Bosons with frustrated hopping on the kagome bilayer at fixed chemical potential: moment bootstrap

Each site of the infinite kagome bilayer (one layer directly above the other) holds any number of bosons, n = b†b. A site has 4 in-plane bonds and 1 interlayer bond.
H = Σ_in-plane (b_i†b_j + h.c.) + ½ Σ_interlayer (b_i†b_j + h.c.) + 2 Σ n_i(n_i − 1) − (5/2) Σ n_i.
Bound e, the lowest energy per site over all particle numbers.

Bounds and proved ranges are rounded outwards (lower ends down, upper ends up). Gaps come from the rounded bounds.

For a first lower bound, dropping (b_i + b_j)†(b_i + b_j) ≥ 0 from every bond leaves 2n(n − 1) − 7n on each site. For n = 0, 1, 2, … this convex function starts 0, −7, −10, −9, −4, so e ≥ −10.

Trial states give the upper bounds −4.24 from a mean-field product with ⟨n⟩ = 1.55 and |⟨b⟩| = 1.15; −4.28 from a product of clusters of 3 sites.

The bootstrap works with the moments of a large periodic lattice's ground state, which stays a ground state when averaged over the space group, complex conjugation and the global phase. Let 1 be a neighbour of site 0 across an in-plane bond and 2 be a neighbour across an interlayer bond, and average over the choices. Then
e = −(5/2)⟨n⟩ + 2⟨b†²b²⟩ + 4⟨b₀†b₁⟩ + ½⟨b₀†b₂⟩.
Minimizing this under constraints that the ground state obeys gives a lower bound. For any operators O, the matrix ⟨O†O′⟩ is positive (positivity), and ⟨[H, O]⟩ = 0 (stationarity). As no O can lower the energy, the matrix G(O, O′) = ½⟨O†[H, O′] + O′†[H, O]⟩ is positive too (stability). For example,
G(b, b) = (5/2)⟨n⟩ − 4⟨b†²b²⟩ − 4⟨b₀†b₁⟩ − ½⟨b₀†b₂⟩
G(b†, b†) = −5/2 + (11/2)⟨n⟩ + 4⟨b†²b²⟩ + 4⟨b₀†b₁⟩ + ½⟨b₀†b₂⟩
G(n, n) = −4⟨b₀†b₁⟩ − ½⟨b₀†b₂⟩
G(b², b²) = ⟨b†²b²⟩ − 8⟨b†³b³⟩ − 8⟨b₀†²b₀b₁⟩ − ⟨b₀†²b₀b₂⟩
G(b†b², b†b²) = −(3/2)⟨b†²b²⟩ − (19/2)⟨b†³b³⟩ − 4⟨b†⁴b⁴⟩ − 8⟨b₀†²b₀b₁⟩ − ⟨b₀†²b₀b₂⟩ − 4⟨b₀†³b₀²b₁⟩ − ½⟨b₀†³b₀²b₂⟩
G(b†², b†²) = −2 + 44⟨n⟩ + 47⟨b†²b²⟩ + 8⟨b†³b³⟩ + 16⟨b₀†b₁⟩ + 2⟨b₀†b₂⟩ + 8⟨b₀†²b₀b₁⟩ + ⟨b₀†²b₀b₂⟩
G(b, b†b²) = −(3/2)⟨b†²b²⟩ − 4⟨b†³b³⟩ − 4⟨b₀†²b₀b₁⟩ − ½⟨b₀†²b₀b₂⟩

The first rung is positivity for the operators 1, b₀², b₀³, and b, b† and n on site 0 and its 5 neighbours. Later rungs add stationarity and stability, which grow with the moments in use, and these groups of operators with their adjoints (not counting any that the first rung has):
hops (10 operators): b_i†b_j, n_j on bonds at site 0
far (24 operators): b within two steps
cubics (52 operators): b_i, n_i b_i, n_i b_j, b_i†b_j² on the hops' bonds
pairs (21 operators): b_i², b_i b_j there
quartics (31 operators): b_i†²b_i², b_i†²b_i b_j, n_i n_j there
integers: ⟨O†(n₀ − m)(n₀ − m − 1)O′⟩ is positive, for m = 0…3 and O of degree 2 or less
Each dual certificate is checked in interval arithmetic. Its residual is controlled by a priori bounds ⟨b†ᵏbᵏ⟩ ≤ 2.8, 4.9, 7.4, 13, … for k = 1, 2, …, which follow from G(bᵏ, bᵏ) ≥ 0.

Each row keeps the earlier constraints. Where there was a choice, the first column shows the gap that each candidate would leave, and the best was taken. Gaps to −4.28 are relative to the size of the best trial state's hopping energy, which is 3.30.
gap if added | added | moments | largest matrix | e ≥ | gap | seconds (other candidates excluded)
– | first rung | 13 | 7 | −6.13 | 56% | 0.02
– | stationarity and stability | 23 | 7 | −6.13 | 56% | 0.03
hops 21%, far 56%, cubics 31%, pairs 56%, quartics 47%, integers 52% | hops | 122 | 17 | −4.96 | 21% | 0.07
far 21%, cubics 18%, pairs 20%, quartics 16%, integers 21% | quartics | 300 | 48 | −4.81 | 16% | 0.2
far 16%, cubics 14%, pairs 16%, integers 16% | cubics | 804 | 48 | −4.75 | 14% | 2
far 13%, pairs 14%, integers 14% | far | 1121 | 48 | −4.70 | 13% | 4
pairs 13%, integers 13% | pairs | 1121 | 48 | −4.70 | 13% | 3
– | integers | 1121 | 48 | −4.70 | 13% | 4
The last rung has 106 stationarity equations. Its gap is 22% without stability, 18%* without quartics, 17% without hops, 16% without cubics, 14% without far and still 13% without any one of stationarity, integers or pairs. An asterisk means that the solver stalled short of the optimum, and the entry is the best that was certified with those constraints or some of them.

Some optimal moments of the first and last rungs follow. They are uncertified, and quantities at an optimum use their unrounded values. Extremizing a moment on the last rung, with the energy held below the best trial state's, proves a range for it. A dash marks a first-rung moment that isn't in e.
moment | first rung | last rung | proved range
⟨n⟩ | 1.75 | 1.60 | 1.29 to 1.82
⟨b†²b²⟩ | 1.31 | 1.42 | 0.74 to 1.92
⟨b₀†b₁⟩ | −0.88 | −0.72 | −0.82 to −0.51
⟨b₀†b₂⟩ | −1.75 | −1.31 | −1.54 to −0.17
⟨n₀n₁⟩ | – | 2.48 | 1.55 to 3.23
⟨b†³b³⟩ | – | 0.53 | 0.08 to 0.96
At the last optimum, G(b, b†b²)² ≤ G(b, b) G(b†b², b†b²) reads 0.112² ≤ 1.85 × 2.82. The density is strictly between 1 and 2, which excludes a Mott insulator of integer filling. In all, −4.70 ≤ e ≤ −4.28. Fitted to the last rung's moments, the operator A ≈ b₀ + 0.62n₀b₀ + 0.62 Σ_in-plane b_j + 0.31 Σ_interlayer b_j − 0.058n₀ Σ_in-plane b_j − 0.058n₀ Σ_interlayer b_j + 0.14 Σ_in-plane n_j b_j + 0.058 Σ_interlayer n_j b_j has ⟨A†A⟩ = 0.0021 before rounding, against 1.6 for its first term alone, so its square is a nearly tight constraint.

With stationarity, stability, hops, quartics and cubics added, at other chemical potentials:
coefficient of Σ n | e ≥ | trial state's e | ⟨n⟩
−1/2 | −2.07 | −1.69 | 0.73 to 1.32
−3/2 | −3.28 | −2.85 | 0.98 to 1.58
−7/2 | −6.48 | −5.97 | 1.51 to 2.09
−9/2 | −8.47 | −7.91 | 1.77 to 2.34